BN¹¹⁺ at a bond length of 0.15: bounding the mean inverse distance from the nucleus of charge 5 from both sides by a moment bootstrap

An electron moves around two fixed nuclei on the z axis: A, of charge 7, at z = −0.075, and B, of charge 5, at z = 0.075. Its distances are a from A and b from B. E is the ground-state energy. In atomic units, without the constant Coulomb energy between A and B,
  H = −∇²/2 + V, with V = −7/a − 5/b.
Take it as known from a trial state that E ≤ −54.5674. The trial state's other means are not bounds, however. The task is to bound the mean inverse distance from the nucleus of charge 5 in the exact state, without a basis set.

The configurations are |a − b| ≤ 0.15 ≤ a + b. Let c = (a² + b² − 0.0225)/(2ab), the cosine of the angle between the directions to A and B. The lowest state is unique and has no nodes, so it is a function of a and b. With Δ = ∇²,
  |∇a|² = 1, |∇b|² = 1, ∇a·∇b = c, Δa = 2/a, Δb = 2/b.
The quantity to bound is the mean of O = 1/b. In the trial state, which comes from a large variational calculation, this mean is about 7.15 (computed).

Let ψ be the lowest state, ⟨X⟩ the mean of X with weight |ψ|², and g = ∇ ln ψ. For any function f, ⟨f(H − E)⟩ = 0, which after integrating by parts reads
  ⟨f|g|²/2 + f(V − E) − Δf/4⟩ = 0.
For any vector field Y, integrating by parts gives
  ⟨Y·g + div Y/2⟩ = 0,
where div(h∇v) = ∇h·∇v + hΔv. Here Y and ∇f must stay bounded near the charges, have no jumps, and grow at most like a power, so that no boundary term is left. The bootstrap keeps a few of these identities, forgets that they come from a wave function, and allows any probability distribution of the configuration and of g that satisfies them. The bound is the most extreme mean of any allowed distribution. An identity that this distribution already satisfies can't improve it alone. One that it violates may not either, if other distributions tie with it. To prove a bound, add the identities with multipliers, so that f and Y become sums. Completing the square in g gives
  ⟨f(V − E) − Δf/4 + div Y/2 − |Y|²/(2f)⟩ ≤ 0, provided that f ≥ 0.
As f ≥ 0, this stays true with E raised to −54.5674. Call the function in these brackets U. Then if O + U ≥ C everywhere, ⟨O⟩ ≥ C, and if O − U ≤ C everywhere, ⟨O⟩ ≤ C. “Proved” means that this was verified rigorously for all configurations by Bernstein subdivision. Proved bounds are rounded outwards. Limits are for ε → 0⁺, and a vanishing probability can still add to a mean that is large there. The distributions are rounded, so they meet even the kept identities only to within about 3% of their terms.

Each round scans a list of 27 simple identities (26 for the upper bound) for single additions, taking each f with its matching Y. It also looks for groups, by adding all the identities up to some degree and, if they gain, dropping the least useful in turn. It sets aside additions that gain too little, are numerically doubtful, or would bring more than 6 new identities or 14 in all. Of the rest it keeps the one with the largest estimate of ln(old gap/new gap)/(n + 1), even if another has a better bound. Here n is the number of identities added, and the gap is to the trial state's mean of O. Any other additions shown are picked afterwards, and only if their bounds are worse and don't nearly tie. The tests on the distributions also come afterwards, and play no part in the choice.

First the lower bound. Start with (1), (2) and (3):
  (1) f = 1: ⟨|g|²⟩/2 − 7⟨1/a⟩ − 5⟨1/b⟩ − E = 0.
  (2) Y = ∇a: ⟨∇a·g⟩ + ⟨1/a⟩ = 0.
  (3) Y = ∇b: ⟨∇b·g⟩ + ⟨1/b⟩ = 0.
With f = 0.2 and Y = 1.4∇a, ⟨O⟩ ≥ 6.01 is proved.
The allowed distribution with the smallest ⟨O⟩ is about this one (computed), which no wave function has:
  probability 0.93 at a = 0.35, b = 0.2 (on the axis, on the side of B), with g = −7∇a
  probability 0.066 at a = 0.1, b = 0.05 (between A and B, on the side of B), with g = −7∇a
  probability 0.004 at a = 0.05, b = 0.1 (between A and B, on the side of A), with g = −7∇a
  probability 3.6ε at a = ε, b = 0.15 + ε (at A), with g = −7∇a

Round 1. Some of the candidate identities, tested on this distribution with E = −54.5674:
  (4) f = b: ⟨b|g|²⟩/2 − ⟨1/b⟩/2 − 5 − 7⟨b/a⟩ − E⟨b⟩ = 0.
    Here the left side is 4.6 − 3.0 − 5.0 − 7.8 + 10.4 ≈ −0.8.
  (5) Y = a∇a: ⟨a∇a·g⟩ + 3/2 = 0.
    Here the left side is −2.33 + 1.50 ≈ −0.83.
  (6) Y = b∇a: ⟨b∇a·g⟩ + ⟨b/a⟩ + ⟨c⟩/2 = 0.
    Here the left side is −1.33 + 1.11 + 0.43 ≈ 0.21.
  (7) f = b²: ⟨b²|g|²⟩/2 − 3/2 − 7⟨b²/a⟩ − 5⟨b⟩ − E⟨b²⟩ = 0.
    Here the left side is 0.92 − 1.50 − 1.33 − 0.95 + 2.04 ≈ −0.82.
  (8) Y = b²∇a: ⟨b²∇a·g⟩ + ⟨b²/a⟩ + ⟨bc⟩ = 0.
    Here the left side is −0.262 + 0.190 + 0.182 ≈ 0.110.
  (9) Y = b²∇b: ⟨b²∇b·g⟩ + 2⟨b⟩ = 0.
    Here the left side is −0.259 + 0.379 ≈ 0.120.
  (10) f = a²: ⟨a²|g|²⟩/2 − 3/2 − 5⟨a²/b⟩ − 7⟨a⟩ − E⟨a²⟩ = 0.
    Here the left side is 2.81 − 1.50 − 2.91 − 2.33 + 6.25 ≈ 2.32.
  (11) Y = a²∇a: ⟨a²∇a·g⟩ + 2⟨a⟩ = 0.
    Here the left side is −0.802 + 0.665 ≈ −0.137.
  (12) Y = a²∇b: ⟨a²∇b·g⟩ + ⟨a²/b⟩ + ⟨ac⟩ = 0.
    Here the left side is −0.793 + 0.583 + 0.319 ≈ 0.109.
  (13) Y = b∇b: ⟨b∇b·g⟩ + 3/2 = 0.
    Here the left side is −1.28 + 1.50 ≈ 0.22.
  (14) f = a: ⟨a|g|²⟩/2 − ⟨1/a⟩/2 − 7 − 5⟨a/b⟩ − E⟨a⟩ = 0.
    Here the left side is 8.1 − 3.5 − 7.0 − 8.8 + 18.1 ≈ 6.9.
  (15) Y = a∇b: ⟨a∇b·g⟩ + ⟨a/b⟩ + ⟨c⟩/2 = 0.
    Here the left side is −2.23 + 1.76 + 0.43 ≈ −0.04.
Adding identities to those kept so far would give (computed):
  (7), (8) and (9): ⟨O⟩ ≥ 6.04
  (10), (11) and (12): no gain (meaning under about 1% of what is left to gain)
  (4), (6) and (13): ⟨O⟩ ≥ 6.41
  (4), (5) and (6): ⟨O⟩ ≥ 6.71
  (5), (14) and (15): ⟨O⟩ ≥ 6.10
Keep (4), (5) and (6). Leaving one of them out would give, for example (computed):
  (4) and (5) alone: no gain
  (4) and (6) alone: ⟨O⟩ ≥ 6.14
With f = 0.313 + 0.75b and Y = (1.63 − 1.3a + 9b)∇a + 1.14∇b, ⟨O⟩ ≥ 6.69 is proved.
The allowed distribution with the smallest ⟨O⟩ is about this one (computed), which no wave function has:
  probability 0.733 at a = 0.168, b = 0.124 (on the side of B), with g = −6.23∇a − 2.81∇b
  probability 0.24 at a = 0.23, b = 0.38 (on the axis, on the side of A), with g = −7.94∇a − 1.9∇b
  probability 0.027 at a = 0.01, b = 0.14 (between A and B, on the side of A), with g = −6.88∇a − 2.73∇b

Round 2. Some of the candidate identities, tested on this distribution with E = −54.5674:
  (15) as above.
    Here the left side is −1.28 + 1.14 + 0.29 ≈ 0.15.
  (13) as above.
    Here the left side is −1.42 + 1.50 ≈ 0.08.
  (7) as above.
    Here the left side is 2.05 − 1.50 − 1.89 − 0.93 + 2.53 ≈ 0.26.
  (8) as above.
    Here the left side is −0.429 + 0.271 + 0.133 ≈ −0.025.
  (9) as above.
    Here the left side is −0.406 + 0.372 ≈ −0.034.
  (14) as above.
    Here the left side is 6.64 − 4.05 − 7.00 − 5.70 + 9.75 ≈ −0.36.
Adding identities to those kept so far would give (computed):
  (15): ⟨O⟩ ≥ 6.80
  (7), (8), (9) and (13): ⟨O⟩ ≥ 7.00
  (14) and (15): ⟨O⟩ ≥ 6.80
  (13): ⟨O⟩ ≥ 6.76
Keep (7), (8), (9) and (13). Leaving one of them out would give, for example (computed):
  (7), (9) and (13) alone: ⟨O⟩ ≥ 6.80
  (7), (8) and (13) alone: ⟨O⟩ ≥ 6.93
With f = 0.1985 + 0.87b + 1.15b² and Y = (1.262 − 0.8a + 5.6b + 17b²)∇a + (0.44 + 5.2b − 5b²)∇b, ⟨O⟩ ≥ 6.991 is proved.
The allowed distribution with the smallest ⟨O⟩ is about this one (computed), which no wave function has:
  probability 0.554 at a = 0.207, b = 0.26 (on the side of A), with g = −7.37∇a − 2.89∇b
  probability 0.39 at a = 0.14, b = 0.09 (on the side of B), with g = −6.26∇a − 3.03∇b
  probability 0.041 at a = 0.014, b = 0.164 (on the axis, on the side of A), with g = −7.06∇a − 3.11∇b
  probability 0.015 at a = 0.105, b = 0.045 (between A and B, on the side of B), with g = −6.1∇a − 2.77∇b

Round 3. Some of the candidate identities, tested on this distribution with E = −54.5674:
  (11) as above.
    Here the left side is −0.284 + 0.343 ≈ 0.059.
  (16) f = ab: ⟨ab|g|²⟩/2 − ⟨a/b⟩/2 − ⟨b/a⟩/2 − 5⟨a⟩ − 7⟨b⟩ − ⟨c⟩/2 − E⟨ab⟩ = 0.
    Here the left side is 1.60 − 0.54 − 0.72 − 0.86 − 1.31 − 0.28 + 1.90 ≈ −0.21.
  (17) Y = ab∇a: ⟨ab∇a·g⟩ + 3⟨b⟩/2 + ⟨ac⟩/2 = 0.
    Here the left side is −0.325 + 0.280 + 0.052 ≈ 0.007.
  (18) Y = ab∇b: ⟨ab∇b·g⟩ + 3⟨a⟩/2 + ⟨bc⟩/2 = 0.
    Here the left side is −0.288 + 0.257 + 0.065 ≈ 0.034.
  (15) as above.
    Here the left side is −1.26 + 1.09 + 0.28 ≈ 0.11.
  (14) as above.
    Here the left side is 7.16 − 4.27 − 7.00 − 5.43 + 9.35 ≈ −0.19.
Adding identities to those kept so far would give (computed):
  (11): ⟨O⟩ ≥ 7.006
  (16), (17) and (18): ⟨O⟩ ≥ 7.078
  (15): ⟨O⟩ ≥ 7.032
  (18): ⟨O⟩ ≥ 7.006
  (14) and (15): ⟨O⟩ ≥ 7.033
Keep (16), (17) and (18). Leaving one of them out would give, for example (computed):
  (16) and (18) alone: ⟨O⟩ ≥ 7.031
  (16) and (17) alone: ⟨O⟩ ≥ 7.076
With f = 0.2535 + 1.352b − 1.26ab + 1.3b² and Y = (1.548 − 0.82a + 8.76b − 13ab + 20b²)∇a + (0.849 + 6.33b − 0.8ab − 6b²)∇b, ⟨O⟩ ≥ 7.074 is proved.
One more round was tried, but did not end in a better proved bound.

Now the upper bound. Start with (1), (2) and (3).
With f = 0.2 and Y = 1.4∇a + 2∇b, ⟨O⟩ ≤ 18 is proved.

Round 1. Adding identities to those kept so far would give (computed):
  (7), (8) and (9): ⟨O⟩ ≤ 12.1
  (5), (13), (14) and (15): ⟨O⟩ ≤ 8.8
  (4), (6) and (13): ⟨O⟩ ≤ 11.3
Keep (5), (13), (14) and (15). Leaving one of them out would give, for example (computed):
  (5), (13) and (14) alone: no gain
  (13), (14) and (15) alone: ⟨O⟩ ≤ 9.7
With f = 0.376 + 0.08a and Y = (3 − 7a)∇a + (1.3 + 11a − 3.2b)∇b, ⟨O⟩ ≤ 8.82 is proved.
The allowed distribution with the largest ⟨O⟩ is about this one (computed), which no wave function has:
  probability 0.518 at a = 0.083, b = 0.175 (on the side of A), with g = −6.32∇a − 4.32∇b
  probability 0.43 at a = 0.181, b = 0.102 (on the side of B), with g = −4.44∇a − 7.59∇b
  probability 0.044 at a = 0.85, b = 0.7 (on the axis, on the side of B), with g = 6.64∇a − 18.9∇b
  probability 0.008 at a = 0.145, b = 0.005 (between A and B, on the side of B), with g = −5.12∇a − 7.43∇b

Round 2. Some of the candidate identities, tested on this distribution with E = −54.5674:
  (4) as above.
    Here the left side is 8.77 − 4.42 − 5.00 − 9.60 + 9.02 ≈ −1.23.
  (7) as above.
    Here the left side is 2.57 − 1.50 − 1.69 − 0.83 + 2.29 ≈ 0.84.
  (6) as above.
    Here the left side is −1.53 + 1.37 + 0.27 ≈ 0.11.
  (19) f = b³: ⟨b³|g|²⟩/2 − 3⟨b⟩ − 7⟨b³/a⟩ − 5⟨b²⟩ − E⟨b³⟩ = 0.
    Here the left side is 1.28 − 0.50 − 0.38 − 0.21 + 1.00 ≈ 1.19.
  (20) Y = b³∇a: ⟨b³∇a·g⟩ + ⟨b³/a⟩ + 3⟨b²c⟩/2 = 0.
    Here the left side is −0.213 + 0.054 + 0.048 ≈ −0.111.
  (21) Y = b³∇b: ⟨b³∇b·g⟩ + 5⟨b²⟩/2 = 0.
    Here the left side is −0.211 + 0.105 ≈ −0.106.
  (9) as above.
    Here the left side is −0.430 + 0.331 ≈ −0.099.
  (10) as above.
    Here the left side is 3.35 − 1.50 − 1.19 − 1.12 + 2.71 ≈ 2.25.
  (11) as above.
    Here the left side is −0.542 + 0.319 ≈ −0.223.
  (12) as above.
    Here the left side is −0.559 + 0.238 + 0.102 ≈ −0.219.
Adding identities to those kept so far would give (computed):
  (6): ⟨O⟩ ≤ 8.67
  (19), (20) and (21): ⟨O⟩ ≤ 8.76
  (4) and (6): ⟨O⟩ ≤ 8.57
  (10), (11) and (12): ⟨O⟩ ≤ 8.63
  (4), (7) and (9): ⟨O⟩ ≤ 7.65
Keep (4), (7) and (9). Leaving one of them out would give, for example (computed):
  (4) and (7) alone: ⟨O⟩ ≤ 8.06
  (7) and (9) alone: no gain
With f = 0.6408 − 0.36a − 2b + 2.9b² and Y = (2.68 − 6a)∇a + (2.7 + 2.3a − 13b + 20b²)∇b, ⟨O⟩ ≤ 7.68 is proved.
The allowed distribution with the largest ⟨O⟩ is about this one (computed), which no wave function has:
  probability 0.447 at a = 0.079, b = 0.15 (on the side of A), with g = −5.84∇a − 3.66∇b
  probability 0.3 at a = 0.293, b = 0.273 (on the side of B), with g = −4.49∇a − 6.4∇b
  probability 0.2 at a = 0.186, b = 0.058 (on the side of B), with g = −3.34∇a − 5.22∇b
  probability 0.053 at a = 0.17, b = 0.32 (on the axis, on the side of A), with g = −7.02∇a − 4.14∇b

Round 3. Some of the candidate identities, tested on this distribution with E = −54.5674:
  (6) as above.
    Here the left side is −1.55 + 1.29 + 0.29 ≈ 0.03.
  (16) as above.
    Here the left side is 1.73 − 0.61 − 0.65 − 0.85 − 1.24 − 0.29 + 1.87 ≈ −0.04.
  (18) as above.
    Here the left side is −0.323 + 0.254 + 0.057 ≈ −0.012.
  (17) as above.
    Here the left side is −0.324 + 0.266 + 0.060 ≈ 0.002.
  (10) as above.
    Here the left side is 1.82 − 1.50 − 1.19 − 1.19 + 2.02 ≈ −0.04.
  (11) as above.
    Here the left side is −0.343 + 0.339 ≈ −0.004.
  (12) as above.
    Here the left side is −0.349 + 0.237 + 0.121 ≈ 0.009.
Adding identities to those kept so far would give (computed):
  (6): ⟨O⟩ ≤ 7.64
  (16), (17) and (18): ⟨O⟩ ≤ 7.47
  (10), (11) and (12): ⟨O⟩ ≤ 7.63
Keep (16), (17) and (18). Leaving one of them out would give, for example (computed):
  (16) and (18) alone: ⟨O⟩ ≤ 7.52
  (16) and (17) alone: ⟨O⟩ ≤ 7.64
With f = 0.7 + 0.23a − 1.55b − 0.8ab + 1.8b² and Y = (3.67 − 6a + 10ab)∇a + (2.64 + 8.5a − 10.04b − 23ab + 14b²)∇b, ⟨O⟩ ≤ 7.49 is proved.
One more round was tried, but did not end in a better proved bound.

Together, 7.074 ≤ ⟨O⟩ ≤ 7.49.